The magnetization curve of the spin-½ Heisenberg chain of bow ties

Each cell n ∈ ℤ has spins aₙ, bₙ, cₙ, dₙ and fₙ of length ½ (ħ = 1), and

H = H₀ − h Sᶻ_total, with H₀ = Σₙ [aₙ·cₙ + bₙ·cₙ + cₙ·dₙ + cₙ·fₙ + 0.5 (aₙ·bₙ + dₙ·fₙ) + 1.5 (dₙ·aₙ₊₁ + fₙ·bₙ₊₁)].

Bound M, the ground state's Sᶻ per cell, for h ≥ 0.

Bounds on energies, M and h are rounded outwards (lower ones down, upper ones up). Widths come from the printed bounds.

Let e(h) be the ground-state energy per cell. At h = 1.75, the translates of

K = a₂·c₂ + b₂·c₂ + c₁·d₁ + c₁·f₁ + 0.5 a₂·b₂ + 0.5 d₁·f₁ + 1.5 d₁·a₂ + 1.5 f₁·b₂ − 1.75 aᶻ₂ − 1.75 bᶻ₂ − 0.875 cᶻ₁ − 0.875 cᶻ₂ − 1.75 dᶻ₁ − 1.75 fᶻ₁

add up to H. The lowest sectors of K begin at −3.248 for total Sᶻ = 0 (20 states), −3.8135 for 1 (15), −3.272 for 2 (6) and −2.375 for 3 (1). So e(1.75) ≥ −3.814.

Below, L ≤ e comes in the same way from clusters of up to eleven spins, with optimized weights. These are separate certificates, which are not printed, and L(1.75) = −3.512 improves on the bound from K. A matrix-product state with ⟨H₀⟩ ≤ ε and magnetization m (both rounded safely) gives e ≤ U = ε − hm, rounded up. Reversing all spins shows that M ≥ 0 for h > 0. A ground state at h is a trial state at h′, so (h′ − h)M ≤ U(h) − L(h′), and the best h′ on each side gives the last column. A cluster certificate proves M = 2.5 for h > 3.001.

h | ε | m | U | L | proved M
0 | −2.9031 | 0 | −2.9031 | −2.95 | within ±0.19
0.25 | −2.8937 | 0.0733 | −2.912 | −2.961 | 0 to 0.27
0.5 | −2.8608 | 0.1602 | −2.9409 | −2.998 | 0 to 0.36
0.75 | −2.7852 | 0.2793 | −2.9946 | −3.047 | 0.06 to 0.49
1 | −2.594 | 0.5 | −3.094 | −3.118 | 0.19 to 0.55
1.25 | −2.594 | 0.5 | −3.219 | −3.238 | 0.40 to 0.59
1.5 | −2.594 | 0.5 | −3.344 | −3.368 | 0.45 to 0.68
1.75 | −2.594 | 0.5 | −3.469 | −3.512 | 0.46 to 1.37
2 | −0.7891 | 1.5 | −3.7891 | −3.81 | 1.10 to 1.54
2.25 | −0.7891 | 1.5 | −4.1641 | −4.176 | 1.41 to 1.58
2.5 | −0.7891 | 1.5 | −4.5391 | −4.559 | 1.45 to 1.80
2.75 | 0.2805 | 1.9099 | −4.9717 | −4.989 | 1.65 to 2.12
3 | 2.00001 | 2.5 | −5.49999 | −5.50001 | 2.04 to 2.5
3.25 | 2 | 2.5 | −6.125 | −6.125 | 2.5

The trial states stay at m ≈ 1/2 (1/5 of saturation) from h = 1 to 1.75, but with U − L up to 0.043 there, M is held only loosely. The trial state at h = 1 has, averaged over n, ⟨aᶻₙ⟩ = 0.048, ⟨bᶻₙ⟩ = 0.048, ⟨cᶻₙ⟩ = 0.307, ⟨dᶻₙ⟩ = 0.048, ⟨fᶻₙ⟩ = 0.048, ⟨aₙ·cₙ⟩ = −0.171, ⟨bₙ·cₙ⟩ = −0.171, ⟨cₙ·dₙ⟩ = −0.171, ⟨cₙ·fₙ⟩ = −0.171, ⟨aₙ·bₙ⟩ = −0.013, ⟨dₙ·fₙ⟩ = −0.013, ⟨dₙ·aₙ₊₁⟩ = −0.633 and ⟨fₙ·bₙ₊₁⟩ = −0.633.

The trial states stay at m ≈ 3/2 (3/5 of saturation) from h = 2 to 2.5, but with U − L up to 0.0209 there, M is held only loosely. The trial state at h = 2 has, averaged over n, ⟨aᶻₙ⟩ = 0.388, ⟨bᶻₙ⟩ = 0.388, ⟨cᶻₙ⟩ = −0.051, ⟨dᶻₙ⟩ = 0.388, ⟨fᶻₙ⟩ = 0.388, ⟨aₙ·cₙ⟩ = −0.300, ⟨bₙ·cₙ⟩ = −0.300, ⟨cₙ·dₙ⟩ = −0.300, ⟨cₙ·fₙ⟩ = −0.300, ⟨aₙ·bₙ⟩ = 0.240, ⟨dₙ·fₙ⟩ = 0.240, ⟨dₙ·aₙ₊₁⟩ = 0.057 and ⟨fₙ·bₙ₊₁⟩ = 0.057.

At h = 1.5, the rows 1 and 1.75 give (−3.118 + 3.344)/0.5 ≤ M ≤ (−3.344 + 3.512)/0.25. That interval depends on the cluster (a run of sites in the order a₁, b₁, c₁, d₁, f₁, a₂, …) as follows.

best of up to three clusters of each length, by the sum of both L | L(1) | L(1.75) | M(1.5) | width, as a part of saturation | time
c₁…c₂ | −3.208 | −3.814 | 0.27 to 1.88 | 64% | 0.05 s
b₁…c₂ | −3.2 | −3.739 | 0.28 to 1.58 | 52% | 0.1 s
a₁…c₂ | −3.172 | −3.573 | 0.34 to 0.92 | 23% | 0.3 s
c₁…a₃ | −3.161 | −3.542 | 0.36 to 0.80 | 18% | 0.6 s
c₁…b₃ | −3.144 | −3.513 | 0.40 to 0.68 | 11% | 0.8 s
first table (up to 11 spins) | −3.118 | −3.512 | 0.45 to 0.68 | 9.2% | 2 s

The rounded table can't prove an exactly flat plateau, but it limits how wide one can be. A state of magnetization M has ⟨H₀⟩ ≥ L + hM for every row of the first table. To be a ground state it must lie at or below every trial energy, which is possible only between the fields listed here for chosen values of M.

M | ⟨H₀⟩ ≥ | lowest h | highest h
1/2 | −2.613 | (−2.613 + 2.7852)/(0.5 − 0.2793) ≥ 0.78 | (−0.7891 + 2.613)/(1.5 − 0.5) ≤ 1.83
3/2 | −0.801 | (−0.801 + 2.594)/(1.5 − 0.5) ≥ 1.79 | (0.2805 + 0.801)/(1.9099 − 1.5) ≤ 2.64